Bounds on the magnetization curve of the spin-1/2 Heisenberg antiferromagnet on a bond-depleted simple cubic lattice, J = (1, 1, 1, 1)

Spins 1/2 sit on an infinite simple cubic lattice with 2/9 of its bonds removed. Its 3D cell has three sites (A1, A2, B), and B(1,−1,−1) is B shifted by (1,−1,−1) cells. Each cell's seven bonds form four symmetry classes:
class 1, J₁ = 1: A1–B, A2–B(1,−1,−1) (making three-site paths)
class 2, J₂ = 1: A1–A2(1,0,0) (making dimers)
class 3, J₃ = 1: A1–B(1,0,0), A2–B(0,0,−1) (making three-site paths)
class 4, J₄ = 1: A1–A2, A1–A2(0,1,0) (making chains)
H = Σ J Sᵢ·Sⱼ − h Σ Sᶻᵢ counts each bond once, with ħ = 1. Bound the ground-state energy per site e at every h ≥ 0, and the field h* at which all spins become polarized.

Decimal bounds and ranges are rounded outwards (lower ends down, upper ends up). Gaps and the trial energy's size come from the rounded bounds.

Let c₁, c₂, c₃, c₄ be the mean of ⟨S·S⟩ over each class, and m that of ⟨Sᶻ⟩, which by site letter is m = (2/3)m(A) + (1/3)m(B). Then e = (2/3)c₁ + (1/3)c₂ + (2/3)c₃ + (2/3)c₄ − hm. A piece with total spin T has Tᶻ ≤ T, so any rising line under its levels, plotted against T, is an operator inequality in Tᶻ. Averaged over the piece's symmetry copies, it holds for these means in any state. S₁, S₂, … are a piece's spins as listed, and a sum of spins shares its letter with its quantum number.

The bond A1–B has levels −3/4, 1/4 at T = 0, 1, so c₁ ≥ max[−3/4, m(A) + m(B) − 3/4].
The bond A1–A2(1,0,0) likewise gives c₂ ≥ max[−3/4, 2m(A) − 3/4].
The bond A1–B(1,0,0) likewise gives c₃ ≥ max[−3/4, m(A) + m(B) − 3/4].
The bond A1–A2 likewise gives c₄ ≥ max[−3/4, 2m(A) − 3/4].
(a) On the five-arm star {A1, A2, B, A2(1,0,0), A2(0,1,0), B(1,0,0)}, K = S₂+…+S₆ and T = S₁+K give S₁·K = (1/2)T(T+1) − (1/2)K(K+1) − 3/8. Its lowest level for each T is −3/4, −5/4, −7/4, 5/4 at T = 0, 1, 2, 3, and Tᶻ averages to 4m(A) + 2m(B). So
  c₁ + c₂ + c₃ + 2c₄ ≥ max[−7/4, 12m(A) + 6m(B) − 31/4].
(b) On the four-arm star {B, A1, A1(−1,0,0), A2(0,0,1), A2(−1,1,1)}, K = S₂+S₃+S₄+S₅ and T = S₁+K give S₁·K = (1/2)T(T+1) − (1/2)K(K+1) − 3/8. Its lowest level for each T is −1, −3/2, 1 at T = 1/2, 3/2, 5/2, and Tᶻ averages to 4m(A) + m(B). So
  2c₁ + 2c₃ ≥ max[−3/2, 10m(A) + (5/2)m(B) − 21/4].
(c) On the square {A1, A1(1,0,0), A2(1,0,0), B(1,0,0)} (opposite corners first), K = S₁+S₂, L = S₃+S₄ and T = K+L give K·L = (1/2)T(T+1) − (1/2)L(L+1) − (1/2)K(K+1). Its lowest level for each T is −2, −1, 1 at T = 0, 1, 2, and Tᶻ averages to 3m(A) + m(B). So
  c₁ + c₂ + c₃ + c₄ ≥ max[−2, 3m(A) + m(B) − 2, 6m(A) + 2m(B) − 3].

Minimizing e under these, with c₁ ≤ 1/4, c₂ ≤ 1/4, c₃ ≤ 1/4, c₄ ≤ 1/4, |m(A)| ≤ 1/2 and |m(B)| ≤ 1/2, gives a broken line:
h | optimal c₁, c₂, c₃, c₄ | optimal m(A), m(B) | e ≥
0 to 8/3 | −3/8, −1/8, −3/8, −7/16 | 5/32, 7/32 | −5/6 − (17/96)h
8/3 to 7/2 | −3/20, −7/20, −3/20, −11/20 | 1/10, 1/2 | −41/60 − (7/30)h
7/2 to 5 | −1/12, −5/12, −1/12, −5/12 | 1/6, 1/2 | −19/36 − (5/18)h
above 5 | 1/4, 1/4, 1/4, 1/4 | 1/2, 1/2 | 7/12 − (1/2)h
As e is concave in h, and its slope is at least −1/2, only the corners need proof, each by a positive combination of the inequalities:
  h = 0: e = (1/3)(c₁ + c₂ + c₃ + 2c₄) + (1/3)(c₁ + c₃) ≥ −7/12 − 1/4 = −5/6
  h = 8/3: e = (1/3)(c₁ − m(A) − m(B)) + (1/3)(c₃ − m(A) − m(B)) + (2/9)(c₄ − 2m(A)) + (1/9)(c₁ + c₂ + c₃ + 2c₄) + (2/9)(c₁ + c₂ + c₃ + c₄ − 3m(A) − m(B)) ≥ −1/4 − 1/4 − 1/6 − 7/36 − 4/9 = −47/36
  h = 7/2: e = (1/6)(−m(B)) + (1/3)(c₁ − m(A) − m(B)) + (1/3)(c₃ − m(A) − m(B)) + (1/3)(c₄ − 2m(A)) + (1/3)(c₁ + c₂ + c₃ + c₄ − 3m(A) − m(B)) ≥ −1/12 − 1/4 − 1/4 − 1/4 − 2/3 = −3/2
  h = 5: e = (1/3)(−m(B)) + (2/3)(c₁ − m(A) − m(B)) + (1/3)(c₂ − 2m(A)) + (2/3)(c₃ − m(A) − m(B)) + (2/3)(c₄ − 2m(A)) ≥ −1/6 − 1/2 − 1/4 − 1/2 − 1/2 = −23/12

Trial states give upper bounds. In the cone state the spins have azimuth 0° at A1, 180° at A2, 180° at B, advancing by 0°, 0° and 180° per cell along the axes, and one polar angle θ. So e ≤ −(7/12) sin²θ + (7/12) cos²θ − (1/2)h cos θ, which is least at cos θ = (3/14)h, up to 1.
State 1 has all spins up: c₁ = 1/4, c₂ = 1/4, c₃ = 1/4, c₄ = 1/4 and m = 1/2, so e ≤ 7/12 − (1/2)h.

The pieces are added one at a time below. Gaps are relative to 0.583, the size of the trial energy at h = 0. The last column is what the inequalities allow once e is at most the trial energy, before that is rounded.
h | e ≥ from bonds | with (a) | with (b) | with (c) | e ≤ | gap | m over its saturated value
0 | −1.750 | −1.084 | −0.834 | −0.834 | −0.583 (cone) | 43% | ≤ 0.53
1 | −1.750 | −1.195 | −1.028 | −1.011 | −0.636 (cone) | 64% | ≤ 0.64
2 | −1.750 | −1.306 | −1.223 | −1.188 | −0.797 (cone) | 67% | ≤ 0.75
3 | −1.750 | −1.417 | −1.417 | −1.384 | −1.065 (cone) | 55% | 0.15 to 0.86
4 | −1.750 | −1.667 | −1.667 | −1.639 | −1.440 (cone) | 34% | 0.30 to 0.96

Above h = 5 the lower bound equals the polarized state's energy, so h* ≤ 5. The cone is lower than that state up to h = 14/3. Small tilts εu, with u = 4, −4, −3 on A1, A2, B and reversed with each step along the third axis, do better. As Σ(uᵢ − uⱼ)² is 98, 64, 98 and 128 by class, they change a cell's energy by ε²/2 times hΣSᵢuᵢ² − ΣJSᵢSⱼ(uᵢ − uⱼ)² = (41/2)h − 97, which is negative for h < 194/41. So 4.731 ≤ h* ≤ 5.000.